SU(2) electrons at fillings 1/2, 2/3 and 5/3 of graphene's N = 1 Landau level, near a stronger dielectric

Electrons with two degenerate flavours on the infinite plane are confined to graphene's N = 1 Landau level, with ν particles per flux quantum. Lengths are in magnetic lengths ℓ, and energies in e²/ℓ. A half-space with 9 times the host's permittivity begins at distance 0.5, which gives each unit charge an image −0.8. The pair potential is v(r) = 1/r − 0.8/√(r² + 1), with transform v̂(k) = 2π(1 − 0.8 exp(−k))/k. The level's form factor is F = 1 − (1/4)x, with x = k². We bound ε, the least interaction energy per particle less the uniform mean field, over all flavour states, in this projected model.

Bounds are rounded outwards: lower ones and their terms down, and upper ones (the trial states' energies) up. Gaps and percentages come from the printed numbers.

The guiding centres Rⱼ have a structure factor s = ⟨|Σⱼ exp(ik·Rⱼ)|²⟩/N ≥ 0, averaged over angles and without the mean density's peak. Write x = k² and [f] = ∫s f exp(−x/2) dx. A particle has on average aₘ = 2ν − 2(−1)ᵐ + [Lₘ] ≥ 0 partners of relative angular momentum m, with Laguerre's Lₘ(x). Swapping a pair's flavours gives −(−1)ᵐ, so the SU(2) generators' structure factor, also nonnegative, has moments [Lₘ]′ = 3 − (3/2)aₘ for even m and −3 + (1/2)aₘ for odd m. Pairs of holes can't be negative in number either, so aₘ ≥ 12 − 12/ν for odd m and 4 − 4/ν for even m. With U = (1 − (1/4)x)² v̂/(4π), ε = ε₀ + [U]/2, where ε₀ = −½∫U exp(−x/2) dx = −0.21691, rounded down. Since s ≥ 0, any W ≤ U has [W] ≤ [U], and any Y ≥ 0 has [Y] ≥ 0. A certificate is a W whose moment the constraints bound from below. Interval arithmetic proves each inequality for all x > 0.

ν = 1/2. No short certificate was found that gains much.

ν = 2/3. No short certificate was found that gains much.

ν = 5/3.
W = 0.18075L₀ + 0.0769L₁ + 0.0338L₂ + 0.0043L₃ = 0.29575 − 0.1574x + 0.0467x²/2 − 0.0043x³/6 ≤ U
Y = 0.0001L₀ ≥ 0

x | 0.5 | 1 | 2.5 | 4 | 7 | 9.5 | 15
U | 0.3278 | 0.1985 | 0.0372 | 0 | 0.1003 | 0.2954 | 0.9601
W | 0.2228 | 0.1610 | 0.0370 | −0.0061 | 0.0923 | 0.2933 | 0.7698
Y | 0.0001 | 0.0001 | 0.0001 | 0.0001 | 0.0001 | 0.0001 | 0.0001

So [W] − [Y]′ ≥ 0.01384 + 0.1809(a₀ − 8/5) + 0.0769(a₁ − 24/5) + 0.0338(a₂ − 8/5) + 0.0043(a₃ − 24/5), and ε ≥ −0.21691 + 0.00692 = −0.20999.

Upper bounds come from Hartree–Fock states with full flavours and one partly filled. Uniform occupation f of a flavour gives its particles fε₀.

State | ν = 1/2 | ν = 2/3 | ν = 5/3
uniform occupation | −0.108 | −0.1446 | −0.1879
stripes | −0.164 (period 3.9) | −0.1788 (period 4.1) | −0.2016 (period 4.1)
triangular Wigner crystal | −0.169 | −0.1870 (of holes) | −0.2049 (of holes)
triangular crystal of 2-particle bubbles | −0.161 | −0.1708 (of holes) | −0.1984 (of holes)
triangular crystal of 3-particle bubbles | −0.149 | −0.1558 (of holes) | −0.1924 (of holes)

Optimized lower bounds follow, first from the pair constraints up to a given m, and last with one group of them left out.

Constraints | ν = 1/2 | ν = 2/3 | ν = 5/3 | Time
s ≥ 0 alone | −0.217 | −0.2170 | −0.2170 | –
m ≤ 1 | −0.217 | −0.2170 | −0.2149 | 0.05 s
m ≤ 3 | −0.217 | −0.2170 | −0.2100 | 0.06 s
m ≤ 5 | −0.217 | −0.2170 | −0.2100 | 0.07 s
m ≤ 7 | −0.217 | −0.2169 | −0.2100 | 0.09 s
m ≤ 11 | −0.216 | −0.2169 | −0.2099 | 0.1 s
m ≤ 15 | −0.216 | −0.2169 | −0.2099 | 0.2 s
m ≤ 19 | −0.216 | −0.2169 | −0.2099 | 0.2 s
m ≤ 19 without aₘ ≥ 0 | −0.217 | −0.2170 | −0.2099 | –
m ≤ 19 without the flavour channel | −0.216 | −0.2169 | −0.2099 | –
m ≤ 19 without hole pairs | – | – | −0.2170 | –

With gaps relative to the best trial energy:
At ν = 1/2, −0.216 ≤ ε ≤ −0.169 (28%); at maximal polarization, the pair constraints of the one partly filled flavour give ε ≥ −0.213.
At ν = 2/3, −0.2169 ≤ ε ≤ −0.1870 (16%); at maximal polarization, the pair constraints of the one partly filled flavour give ε ≥ −0.1988.
At ν = 5/3, −0.2099 ≤ ε ≤ −0.2049 (2.4%); at maximal polarization, the pair constraints of the one partly filled flavour give ε ≥ −0.2097.

The first amplitudes at the relaxations' optima are uncertified, and 0 means under 0.0005. They're left out for ν = 2/3.

m | 0 | 1 | 2 | 3 | 4 | 5 | 6 | 7
pseudopotential Vₘ | 0.325 | 0.187 | 0.122 | 0.0761 | 0.0600 | 0.0511 | 0.0454 | 0.0412
ν = 1/2: aₘ with pair constraints | 0 | 0.09 | 0 | 4.61 | 1.35 | 0 | 0 | 0
in the best trial state | 0 | 1.17 | 0 | 2.58 | 0 | 1.99 | 0 | 1.50
ν = 5/3: aₘ with pair constraints | 1.60 | 4.80 | 1.60 | 4.80 | 1.70 | 5.87 | 1.62 | 4.80